A ladder of bounds on the lowest ¹A₁, ³A₁ and ³E₁ levels of LiH₅⁶⁺ (pentagonal pyramid, R = 1.5 bohr)

Two electrons move in the continuum around fixed nuclei: Li is the apex of a pentagonal pyramid with every edge R, and H(1), H(2), H(3), H(4) and H(5) go round its base, where R = 1.5. In atomic units Ĥ = h₁ + h₂ + 1/r₁₂, with h = −∇²/2 − 3/r_Li − 1/r_H(1) − 1/r_H(2) − 1/r_H(3) − 1/r_H(4) − 1/r_H(5). Energies omit the nuclear repulsion, 5·1/1.5 + 5·3/1.5 + 5·1/2.427 ≈ 15.393. The point group is C5v, with Li at (0, 0, 0.49) and H(1) at (1.28, 0, −0.30) and the others placed by symmetry. In each of the sectors ¹A₁ (totally symmetric), ³A₁ and ³E₁ (transforming like x), the levels are E₀ ≤ E₁ ≤ …, with each multiplet counted once. Enclose E₀.

Bounds are rounded outwards (lower ones and ρ down, upper ones up). Percentage gaps come from the printed numbers.

The simplest bound unites the centres. With the hydrogen-like g_A = −∇²/2 − 8/r_A, h = (3/8)g_Li + (1/8)g_H(1) + (1/8)g_H(2) + (1/8)g_H(3) + (1/8)g_H(4) + (1/8)g_H(5), so dropping the repulsion and filling each g's shells gives at least −64 for singlets (1s²) and −40 for triplets (1s 2s). The states of h below −1.45 are counted by the eigenvalues above 1 of its Birman–Schwinger kernel. Expanding that in 1710 Sturmians, with a bound on the rest, shows that eigenvalue number 30 is at most 0.963, so there are only 29: 9×a₁ + 6×e₁ + 4×e₂. Gaussian orbitals |i⟩ approximate those, and 2×e₂ + 3×a₁ + 2×e₁ more allow for correlation. Bounds on their residuals prove h ≥ Σ eᵢ|i⟩⟨i| − 1.45(1 − P), where P projects on all 40. These are the main ones used below, with their radius about the centre of charge, their mean inverse distance from each kind of centre (which shows where they sit) and their e:

orbital | √⟨r²⟩ | ⟨1/r_Li⟩ | ⟨1/r_H(1)⟩ | e
1a₁ | 0.727 | 2.96 | 0.68 | −7.871
2a₁ | 1.26 | 1.06 | 0.78 | −4.780
1e₁ | 1.34 | 0.87 | 0.77 | −4.554
3a₁ | 1.67 | 0.93 | 0.56 | −3.591
2e₁ | 1.8 | 0.74 | 0.59 | −2.960
4a₁ | 1.9 | 0.64 | 0.55 | −2.841
5a₁ | 2.3 | 0.70 | 0.50 | −2.568
3e₁ | 2.5 | 0.55 | 0.47 | −2.431
4e₁ | 2.6 | 0.46 | 0.44 | −1.906

¹A₁ has 12·13/2 (a₁⊗a₁) + 8·9/2 (e₁⊗e₁) + 6·7/2 (e₂⊗e₂) = 135 configurations. ³A₁ has 12·11/2 (a₁⊗a₁) + 8·7/2 (e₁⊗e₁) + 6·5/2 (e₂⊗e₂) = 109 configurations. ³E₁ has 12·8 (a₁⊗e₁) + 8·6 (e₁⊗e₂) + 6·5/2 (e₂⊗e₂) = 159 configurations. Without repulsion a configuration has its bare energy, the sum of its e. A state with an electron outside P is only known to lie above −7.871 − 1.45 = −9.321, a ceiling on every bound from these orbitals. Bazley's projection restores part of the repulsion: by Cauchy–Schwarz, 1/r₁₂ is at least the operator that is (Q r₁₂ Q)⁻¹ on a set Q of configurations and 0 elsewhere, so that replacement lowers every level.

Alone in Q, a configuration is lifted by 1/⟨r₁₂⟩, which is less than its true ⟨1/r₁₂⟩, while the others stay at their bare energies. The lowest few are:

sector | configuration | bare | ⟨r₁₂⟩ | bare + 1/⟨r₁₂⟩ | ⟨1/r₁₂⟩
¹A₁ | (1a₁)² | −7.871 − 7.871 = −15.742 | 0.7410 | −14.39 | 1.85
¹A₁ | 1a₁ 2a₁ | −7.871 − 4.780 = −12.651 | 1.372 | −11.92 | 1.02
¹A₁ | 1a₁ 3a₁ | −7.871 − 3.591 = −11.462 | 1.491 | −10.79 | 0.914
¹A₁ | 1a₁ 4a₁ | −7.871 − 2.841 = −10.712 | 1.976 | −10.21 | 0.652
³A₁ | 1a₁ 2a₁ | −7.871 − 4.780 = −12.651 | 1.493 | −11.98 | 0.768
³A₁ | 1a₁ 3a₁ | −7.871 − 3.591 = −11.462 | 1.563 | −10.82 | 0.752
³A₁ | 1a₁ 4a₁ | −7.871 − 2.841 = −10.712 | 1.997 | −10.21 | 0.601
³A₁ | 1a₁ 5a₁ | −7.871 − 2.568 = −10.439 | 2.226 | −9.99 | 0.556
³E₁ | 1a₁ 1e₁ | −7.871 − 4.554 = −12.425 | 1.485 | −11.75 | 0.779
³E₁ | 1a₁ 2e₁ | −7.871 − 2.960 = −10.831 | 1.787 | −10.27 | 0.675
³E₁ | 1a₁ 3e₁ | −7.871 − 2.431 = −10.302 | 2.371 | −9.88 | 0.516
³E₁ | 1a₁ 4e₁ | −7.871 − 1.906 = −9.777 | 2.640 | −9.40 | 0.450

With Q made of all configurations of the lowest orbitals (56 s in all), each sector's first two levels are bounded as follows:

orbitals | size of Q in ¹A₁ | E₀ ≥ | E₁ ≥ | size of Q in ³A₁ | E₀ ≥ | E₁ ≥ | size of Q in ³E₁ | E₀ ≥ | E₁ ≥
1 | 1 | −14.393 | −12.651 | 0 | −12.651 | −11.462 | 0 | −12.425 | −10.831
2 | 3 | −14.347 | −11.871 | 1 | −11.982 | −11.462 | 0 | −12.425 | −10.831
4 | 4 | −14.341 | −11.862 | 1 | −11.982 | −11.462 | 2 | −11.749 | −10.831
5 | 7 | −14.319 | −11.858 | 3 | −11.976 | −10.815 | 3 | −11.743 | −10.831
9 | 10 | −14.315 | −11.857 | 4 | −11.973 | −10.815 | 8 | −11.729 | −10.302
13 | 22 | −14.296 | −11.813 | 13 | −11.950 | −10.807 | 18 | −11.714 | −10.253
20 | 37 | −14.290 | −11.812 | 24 | −11.948 | −10.789 | 39 | −11.712 | −10.243
29 | 76 | −14.279 | −11.798 | 57 | −11.942 | −10.786 | 84 | −11.706 | −10.229
34 | 97 | −14.266 | −11.796 | 75 | −11.939 | −10.770 | 111 | −11.703 | −10.228
40 | 135 | −14.182 | −11.741 | 109 | −11.921 | −10.757 | 159 | −11.687 | −10.206

For a normalized ψ of K symmetrized correlated Gaussians, λ = ⟨Ĥ⟩ is an upper bound and r = (Ĥ − λ)ψ is the residual. If λ < ρ ≤ E₁, then (Ĥ − E₀)(Ĥ − ρ) ≥ 0, which gives Temple's E₀ ≥ λ − ‖r‖²/(ρ − λ). Even with half its kinetic energy, h is certified to stay above −14.1. So with T the electrons' kinetic energy and any s > 0, Ĥ + c ≥ (T + s)/2 for c = 28.2 + s/2. Dividing the product by Ĥ + c discounts the residual's short wavelengths, and gives the weighted bound E₀ ≥ λ − μ(ρ + c)/(ρ − λ) for a certified μ ≥ 2⟨r|(T + s)⁻¹|r⟩. Both norms are rounded up far enough to cover the rounding of λ.

¹A₁ has ρ = −11.741, s = 5 and c = 30.7:

K | λ | ‖r‖² | μ | Temple's bound | weighted bound | seconds
1 | −13.266 | 39.0 | 1.34 | −38.9 | −29.926 | 0.1
2 | −13.845 | 35.1 | 0.407 | −30.6 | −17.513 | 0.3
4 | −13.994 | 22.8 | 0.121 | −24.2 | −15.013 | 0.7
8 | −14.039 | 12.9 | 0.0275 | −19.66 | −14.266 | 1.6
16 | −14.0491 | 7.38 | 0.00442 | −17.25 | −14.0855 | 4.5
32 | −14.05075 | 2.28 | 0.000432 | −15.038 | −14.05430 | 13
64 | −14.050902 | 0.888 | 3.00×10⁻⁵ | −14.436 | −14.051149 | 46

In the last row ρ − λ = 2.309902, so the weighted bound subtracts 3.00×10⁻⁵·18.959/2.309902 ≤ 0.000247.

³A₁ has ρ = −10.757, s = 5 and c = 30.7:

K | λ | ‖r‖² | μ | Temple's bound | weighted bound | seconds
1 | −11.163 | 28.3 | 1.15 | −80.9 | −67.652 | 0.2
2 | −11.709 | 26.4 | 0.354 | −39.5 | −19.125 | 0.2
4 | −11.833 | 18.2 | 0.105 | −28.8 | −13.780 | 0.5
8 | −11.887 | 11.6 | 0.0363 | −22.2 | −12.528 | 1.4
16 | −11.903 | 6.13 | 0.00788 | −17.26 | −12.041 | 3.9
32 | −11.9070 | 2.46 | 0.00102 | −14.05 | −11.9247 | 13
64 | −11.90746 | 1.33 | 0.000115 | −13.07 | −11.90946 | 49

In the last row ρ − λ = 1.15046, so the weighted bound subtracts 0.000115·19.943/1.15046 ≤ 0.00200.

³E₁ has ρ = −10.206, s = 10 and c = 33.2:

K | λ | ‖r‖² | μ | Temple's bound | weighted bound | seconds
1 | −10.945 | 22.3 | 0.889 | −41.2 | −38.607 | 0.1
2 | −11.481 | 22.8 | 0.313 | −29.4 | −17.126 | 0.3
4 | −11.612 | 16.2 | 0.0899 | −23.2 | −13.083 | 0.6
8 | −11.660 | 9.43 | 0.0245 | −18.15 | −12.048 | 1.6
16 | −11.6717 | 4.79 | 0.00582 | −14.94 | −11.7631 | 4.6
32 | −11.6741 | 2.23 | 0.000838 | −13.20 | −11.6873 | 15
64 | −11.67449 | 0.848 | 0.000127 | −12.252 | −11.67648 | 48

In the last row ρ − λ = 1.46849, so the weighted bound subtracts 0.000127·22.994/1.46849 ≤ 0.00199.

Here are the lower bounds together. In brackets is each one's gap to the best upper bound, relative to the ionization energy (the ion's ground energy, from a separate trial function, less this level's upper bound: −7.869 + 14.050 = 6.181 for ¹A₁, −7.869 + 11.907 = 4.038 for ³A₁, −7.869 + 11.674 = 3.805 for ³E₁).

method | ¹A₁ | ³A₁ | ³E₁
united centres | −64 (808%) | −40 (696%) | −40 (744%)
bare | −15.742 (27%) | −12.651 (18%) | −12.425 (20%)
Bazley, one configuration | −14.393 (5.5%) | −11.982 (1.8%) | −11.752 (2.0%)
Bazley, 40 orbitals | −14.182 (2.1%) | −11.921 (0.34%) | −11.687 (0.33%)
Temple | −14.436 (6.2%) | −13.07 (29%) | −12.252 (15%)
weighted | −14.051149 (0.0040%) | −11.90946 (0.050%) | −11.67648 (0.052%)
E₀ ∈ | [−14.051149, −14.050902] | [−11.90946, −11.90746] | [−11.67648, −11.67449]

³A₁ − ¹A₁ is in [2.141442, 2.143689], and the first row whose bound on ³A₁ proves that order is "bare". ³E₁ − ¹A₁ is in [2.374422, 2.376659], and the first row whose bound on ³E₁ proves that order is "bare". Adding at least 15.393 for the centres puts ¹A₁ above 1.341, at least 8.563 above separated ground-state Li⁺ + H⁺ + H⁺ + H⁺ + H⁺ + H⁺ (at most −(3 − 5/16)² ≤ −7.222, by a screened 1s² trial function). Adding at least 15.393 for the centres puts ³A₁ above 3.483, at least 8.483 above separated ground-state Li²⁺ + H + H⁺ + H⁺ + H⁺ + H⁺ (−9/2 − 1/2 = −5). The lowest triplet is ³A₁, as the same methods give ³E₁ ≥ −11.67648, ³E₂ ≥ −10.532 and at least −9.321 in every other sector. The last trial functions have these means, which are not bounds (Σ runs over the electrons, and equivalent centres are averaged):

state | kinetic energy | r₁₂ | 1/r₁₂ | Σ1/r_Li | Σ1/r_H(1)
¹A₁ | 7.109 | 0.882 | 1.531 | 5.265 | 1.379
³A₁ | 6.391 | 1.59 | 0.715 | 3.922 | 1.449
³E₁ | 5.939 | 1.59 | 0.719 | 3.707 | 1.443